Exactly solvable pieces for the SU(3) Heisenberg model on a partly diamond-decorated hexaboride net, J = (1, 3/4, 1/4)

SU(3) spins, each with three colours, sit on the infinite hexaboride net with each bond of one kind replaced by a bonded pair of sites, each joined to both its ends. Its 3D cell has twelve sites (A1 to A6, B1 to B6), and B5(1,0,0) is B5 shifted by (1,0,0) cells. Each cell's 27 bonds form three symmetry classes:
class 1, J₁ = 1: A1–A2, A1–A3, A1–A4, A1–A5, A2–A3, A2–A4, A2–A6, A3–A5, A3–A6, A4–A5, A4–A6, A5–A6 (original bonds, making octahedra)
class 2, J₂ = 3/4: A1–B5(1,0,0), A1–B6(1,0,0), A2–B1, A2–B4, A3–B2, A3–B3, A4–B2(0,0,1), A4–B3(0,0,1), A5–B1(0,1,0), A5–B4(0,1,0), A6–B5, A6–B6 (making squares)
class 3, J₃ = 1/4: B1–B4, B2–B3, B5–B6 (making dimers)
H = Σ J Pᵢⱼ counts each bond once, and Pᵢⱼ swaps two sites' colours. Bound the ground-state energy per site, e.

Decimal bounds are rounded outwards (lower ones down, upper ones up). Gaps and percentages come from the printed numbers.

Let pₖ be the mean of ⟨P⟩ over class k. The classes have 1, 1 and 1/4 bonds per site, so e = p₁ + (3/4)p₂ + (1/16)p₃. An operator inequality on a small piece, averaged over its symmetry copies, constrains p₁, p₂ and p₃ in any state. Minimizing e under such constraints gives a lower bound. A piece's sites are numbered as listed. The sum C of all swaps within a set equals Σ (column − row) over the boxes of its Young diagram, which has at most three rows, and subsets' diagrams combine by the Littlewood–Richardson rule. Diagrams are given by row lengths, in the order of the C terms.

Single bonds allow −1 ≤ p₁, p₂, p₃ ≤ 1, so e ≥ −29/16, with the optimum p = (−1, −1, −1).

Stars.
(a) On the three-arm star {B1, A2, B4, A5(0,−1,0)}, P₁₂+P₁₃+P₁₄ = C(1…4) − C(2…4) has minimum −2, at [2,1,1] [2,1] (C = −2, 0), and next −1, at [3,1] [3] (C = 2, 3). Its bonds 1–2, 1–4 (class 2) and 1–3 (class 3) give 2p₂ + p₃ ≥ −2, which the last optimum's −3 violates.
(b) On the four-arm star {A1, A2, A3, B5(1,0,0), B6(1,0,0)}, P₁₂+P₁₃+P₁₄+P₁₅ = C(1…5) − C(2…5) has minimum −2, at [2,2,1] [2,2] (C = −2, 0) and [3,1,1] [3,1] (C = 0, 2), and next −1, at [4,1] [4] (C = 5, 6). Its bonds 1–2, 1–3 (class 1) and 1–4, 1–5 (class 2) give 2p₁ + 2p₂ ≥ −2, which the last optimum's −4 violates.
(c) On the six-arm star {A1, A2, A3, A4, A5, B5(1,0,0), B6(1,0,0)}, P₁₂+P₁₃+P₁₄+P₁₅+P₁₆+P₁₇ = C(1…7) − C(2…7) has minimum −2, at [3,3,1] [3,3] (C = 1, 3), [4,2,1] [4,2] (C = 3, 5) and [5,1,1] [5,1] (C = 7, 9), and next −1. Its bonds 1–2, 1–3, 1–4, 1–5 (class 1) and 1–6, 1–7 (class 2) give 4p₁ + 2p₂ ≥ −2, which the last optimum's −6 violates.
By (a), (b) and (c), e = (1/16)(2p₂ + p₃) + (1/8)(2p₁ + 2p₂) + (3/16)(4p₁ + 2p₂) ≥ −1/8 − 1/4 − 3/8 = −3/4, now at p = (0, −1, 0).

Simplices gain nothing, as p = (0, −1, 0) still satisfies both inequalities kept for these pieces: 2p₂ + p₃ ≥ −3, from equal weights on the triangle {A2, B1, B4}; and 3p₁ ≥ −3, from equal weights on the triangle {A1, A2, A4}.

Complete multipartite pieces.
(d) On the square {A1, A6(1,0,0), B5(1,0,0), B6(1,0,0)} (opposite corners first), P₁₃+P₁₄+P₂₃+P₂₄ = C(1…4) − C(3,4) − C(1,2) has minimum −2, at [2,1,1] [2] [1,1] (C = −2, 1, −1) and [2,2] [2] [2] (C = 0, 1, 1), up to swapping like groups of sites, and next 0, for example at [2,1,1] [1,1] [1,1] (C = −2, −1, −1). Its four bonds of class 2 give 4p₂ ≥ −2, which the last optimum's −4 violates.
By (a), (c) and (d), e = (1/16)(2p₂ + p₃) + (1/4)(4p₁ + 2p₂) + (1/32)(4p₂) ≥ −1/8 − 1/2 − 1/16 = −11/16, now at p = (−1/4, −1/2, −1).

Pieces with weighted inner bonds gain nothing, as p = (−1/4, −1/2, −1) still satisfies all 22 inequalities kept for these pieces, which aren't listed here.

Trial states give upper bounds.
A group of n sites, antisymmetrized in n colours, has P = −1 inside. Between groups of n and m sites with s colours in common, ⟨P⟩ = s/(nm).
Colour {A1, A5} with 1,2, {A2, A4} with 2,3, {A3, A6} with 1,3, {B1, B4} with 1,3, {B2, B3} with 1,2 and {B5, B6} with 2,3, and repeat in every cell. Then p₁ = (3 × (−1) + 9 × 1/4)/12 = −1/16, p₂ = 1/4 and p₃ = −1, so e ≤ 1/16 = 0.0625.
Colour {A1, A2, A4} with 1,2,3, {A3, A5, A6} with 1,2,3, {B1, B4} with 1,2, {B2, B3} with 1,2 and {B5, B6} with 1,2, and repeat in every cell. Then p₁ = (6 × (−1) + 6 × 1/3)/12 = −1/3, p₂ = 1/3 and p₃ = −1, so e ≤ −7/48 < −0.1458.
Random colours have e = 29/48, and the second state gains 3/4 on that.

Each row keeps the pieces above it, except in the last column. Gaps run from the exact fractions above to the −7/48 of the second state, relative to that gain.
pieces added | inequalities kept for these pieces (the strongest for each left side) | e ≥ | gap | e ≥ from these and single bonds
single bonds | 6 | −1.8125 | 222% | −1.8125
stars | 8 | −0.7500 | 81% | −0.7500
simplices | 2 | −0.7500 | 81% | −1.8125
complete multipartite pieces | 2 | −0.6875 | 72% | −0.9375
pieces with weighted inner bonds | 22 | −0.6875 | 72% | −0.9554
The last column also rests on:
  4p₁ ≥ −2, from equal weights on the square {A1, A2, A3, A4} (opposite corners first)
  4p₂ − p₃ ≥ −3, from weights 2 (1–2, 1–3) and −1 (2–3) on the triangle {A1, B5(1,0,0), B6(1,0,0)}
  8p₂ + p₃ ≥ −5, from weights 3 (2–3, 2–4) and 1 (1–2, 1–3, 1–4) on the braced square {B1, B4, A2, A5(0,−1,0)}
  7p₁ + p₂ ≥ −4, from weights 2 (3–4, 3–5) and 1 (1–2, 1–3, 1–4, 1–5) on the 5-site piece {A1, B5(1,0,0), A2, A3, A4}
  for complete multipartite pieces, e = (1/16)p₃ + (1/4)(4p₁) + (3/16)(4p₂) ≥ −1/16 − 1/2 − 3/8 = −15/16
  for pieces with weighted inner bonds, e = (1/112)(4p₂ − p₃) + (1/14)(8p₂ + p₃) + (1/7)(7p₁ + p₂) ≥ −3/112 − 5/14 − 4/7 = −107/112
Of the inequalities kept in all rows together, 24 aren't printed above, as no bound in the table needs them.

So −0.6875 ≤ e ≤ −0.1458. The second state leaves slack 5/3 in (a), 4/3 in (c) and 10/3 in (d). Multiplied by 1/16, 1/4 and 1/32, that is 19%, 62% and 19% of the gap of 13/24. With e ≤ −7/48, single bonds and the lettered inequalities force p₁ ≤ 0.292; p₂ ≥ −0.500.

With unweighted pieces alone, the bound depends on the number of colours as follows:
colours | inequalities that decide | e ≥
2 | 2p₁ + 2p₂ ≥ −1 (four-arm star); 4p₁ + 2p₂ ≥ −1 (six-arm star); 2p₂ + p₃ ≥ 0 (triangle) | −5/16
3 | 2p₂ + p₃ ≥ −2 (three-arm star); 4p₁ + 2p₂ ≥ −2 (six-arm star); 4p₂ ≥ −2 (square) | −11/16
4 | p₂ ≥ −1 (bond); p₃ ≥ −1 (bond); 4p₁ + 2p₂ ≥ −3 (six-arm star) | −17/16
5 | p₂ ≥ −1 (bond); p₃ ≥ −1 (bond); 4p₁ + 2p₂ ≥ −4 (six-arm star) | −21/16
6 | p₂ ≥ −1 (bond); p₃ ≥ −1 (bond); 4p₁ + 2p₂ ≥ −5 (six-arm star) | −25/16
8 | p₁ ≥ −1 (bond); p₂ ≥ −1 (bond); p₃ ≥ −1 (bond) | −29/16